The third electron miniband of a nonpolar GaN/AlGaN superlattice with eight layers in 13.1 nm

At zero in-plane momentum, an electron's envelope u(z) has H = −(d/dz) p (d/dz) + V, with p = (38.1/m) meV nm² for a relative mass m. These model layers repeat without end:

layer | material | d (nm) | V (meV) | m
1 | Al0.5Ga0.5N | 0.8 | 850 | 0.26
2 | GaN | 2 | 0 | 0.2
3 | Al0.5Ga0.5N | 0.5 | 850 | 0.26
4 | Al0.1Ga0.9N | 3 | 160 | 0.21
5 | Al0.5Ga0.5N | 0.8 | 850 | 0.26
6 | GaN | 2.5 | 0 | 0.2
7 | Al0.25Ga0.75N | 1 | 400 | 0.23
8 | GaN | 2.5 | 0 | 0.2

Enclose miniband 3 for all Bloch vectors, in meV.

All bounds are rounded outwards (lower ones down, upper ones up). Widths, gaps and percentages come from the printed bounds.

A free (Neumann) cut lets u jump, so it can only lower the levels. A hard (Dirichlet) one forces u = 0, and can only raise them. Neither leaves any dependence on the Bloch vector. Cutting all eight interfaces leaves boxes with levels V + p(jπ/d)², from j = 0 if free and j = 1 if hard. Here p ≈ 146.538, 190.50, 146.538, 181.43, 146.538, 190.50, 165.65, 190.50 and pπ²/d² ≈ 2259.8, 470.04, 5785.1, 198.96, 2259.8, 300.83, 1634.9, 300.83. Rounded outwards, the free levels start 0, 0, 0, 160 and the hard ones 301, 301, 359, 471.

Cutting through the middles of layers 1, 3, 5 and 7 leaves four wells.

between layers | lowest free levels ≥ | lowest hard levels ≤
1 and 3 | 141.3, 606.9 | 260.2, 1050.1
3 and 5 | 235.0 | 292.3
5 and 7 | 99.5, 404.1 | 164.5, 660.7
7 and 1 | 99.5, 404.1 | 164.5, 660.7

Sorted, these put miniband 3 in [141.3, 260.2] and miniband 4 above 235.0, which doesn't separate them.

Each level is certified by a count. A layer's solution with end values u and w gives ⟨H − E⟩ = a(u² + w²) − 2buw, where q = √(|E − V|/p), a = pq cot qd and b = pq/sin qd (hyperbolic if E < V). Adding these forms gives an exact Schur complement, a cyclic matrix in which neighbouring interfaces couple by −b (the last by +b if u is antiperiodic). So the levels below E number Σ ⌊qd/π⌋, over layers with E > V, plus that matrix's negative pivots (Wittrick–Williams).

By Floquet theory the bottom of miniband 3 is the third periodic level. At E = 186.2, with p and q unrounded in the later columns:

layer | E − V | q | qd | a | b
1 | −663.8 | 2.1283 | 1.703 | 333.3019 | 117.5497
2 | 186.2 | 0.9886 | 1.977 | −81.0755 | 205.0472
3 | −663.8 | 2.1283 | 1.064 | 396.1670 | 244.2868
4 | 26.2 | 0.3800 | 1.140 | 31.6830 | 75.8765
5 | −663.8 | 2.1283 | 1.703 | 333.3019 | 117.5497
6 | 186.2 | 0.9886 | 2.472 | −237.7391 | 303.3001
7 | −213.8 | 1.1361 | 1.136 | 231.4545 | 134.7395
8 | 186.2 | 0.9886 | 2.472 | −237.7391 | 303.3001

From the interface before layer 1, the diagonal is 95.5628, 252.2264, 315.0915, 427.8500, 364.9849, 95.5628, −6.2846, −6.2846 and the corner entry −303.3001. These rounded entries have pivots 95.6, 108, −75.5, 1218, 360, 57.2, −1614, 0.11, of the same signs as the exact ones, so the count is 0 + 2 = 2 and the bottom is above 186.2.

The top of miniband 3 is the third antiperiodic level. At E = 187.7:

layer | E − V | q | qd | a | b
1 | −662.3 | 2.1259 | 1.701 | 333.010 | 117.659
2 | 187.7 | 0.9926 | 1.985 | −83.189 | 206.585
3 | −662.3 | 2.1259 | 1.063 | 395.949 | 244.384
4 | 27.7 | 0.3907 | 1.172 | 29.854 | 76.921
5 | −662.3 | 2.1259 | 1.701 | 333.010 | 117.659
6 | 187.7 | 0.9926 | 2.482 | −243.629 | 308.402
7 | −212.3 | 1.1321 | 1.132 | 231.027 | 134.927
8 | 187.7 | 0.9926 | 2.482 | −243.629 | 308.402

From the interface before layer 1, the diagonal is 89.381, 249.821, 312.760, 425.803, 362.864, 89.381, −12.602, −12.602 and the corner entry 308.402. These rounded entries have pivots 89.4, 94.9, −137, 862, 356, 50.5, −1896, −1.7, of the same signs as the exact ones, so the count is 0 + 3 = 3 and the top is below 187.7.

Bisecting on the same count gives the levels for each choice of cut:

cut at | bottom ≥ | top ≤ | excess over the last row's width | time
every interface | 0 | 359 | 2.4×10⁴% | –
every barrier | 141.3 | 260.2 | 7934% | 0.7 s
middle of layer 1 only | 166.7 | 199.7 | 2130% | 0.1 s on average
middle of layer 2 only | 174.9 | 260.0 | 5650% | –
middle of layer 3 only | 164.4 | 233.9 | 4596% | –
middle of layer 4 only | 182.54 | 192.05 | 543% | –
middle of layer 5 only | 186.17 | 187.72 | 4.7% | –
middle of layer 6 only | 148 | 270 | 8143% | –
middle of layer 7 only | 184.35 | 189.32 | 236% | –
middle of layer 8 only | 151 | 271 | 8008% | –
no cut | 186.20 | 187.68 | – | 0.1 s

The free cut in layer 3 loses about 22 at the bottom. Adding γu² just after it and subtracting γu² just before it changes nothing in the uncut crystal, but makes the bound 177.14 at γ = −80, 186.19 at γ = −160 and 147.48 at γ = −320 meV nm. These γ are chosen from the uncut crystal's edge state, as about half, once and twice its p(du/dz)/u ≈ −160 there.

With no cut, the bottom is also at most 186.21 and the top at least 187.67, so the width lies in [1.46, 1.48]. Miniband 2 ends in [147.40, 147.41], so the gap below lies in [38.79, 38.81]. Miniband 4 starts in [270.54, 270.55], so the gap above lies in [82.86, 82.88].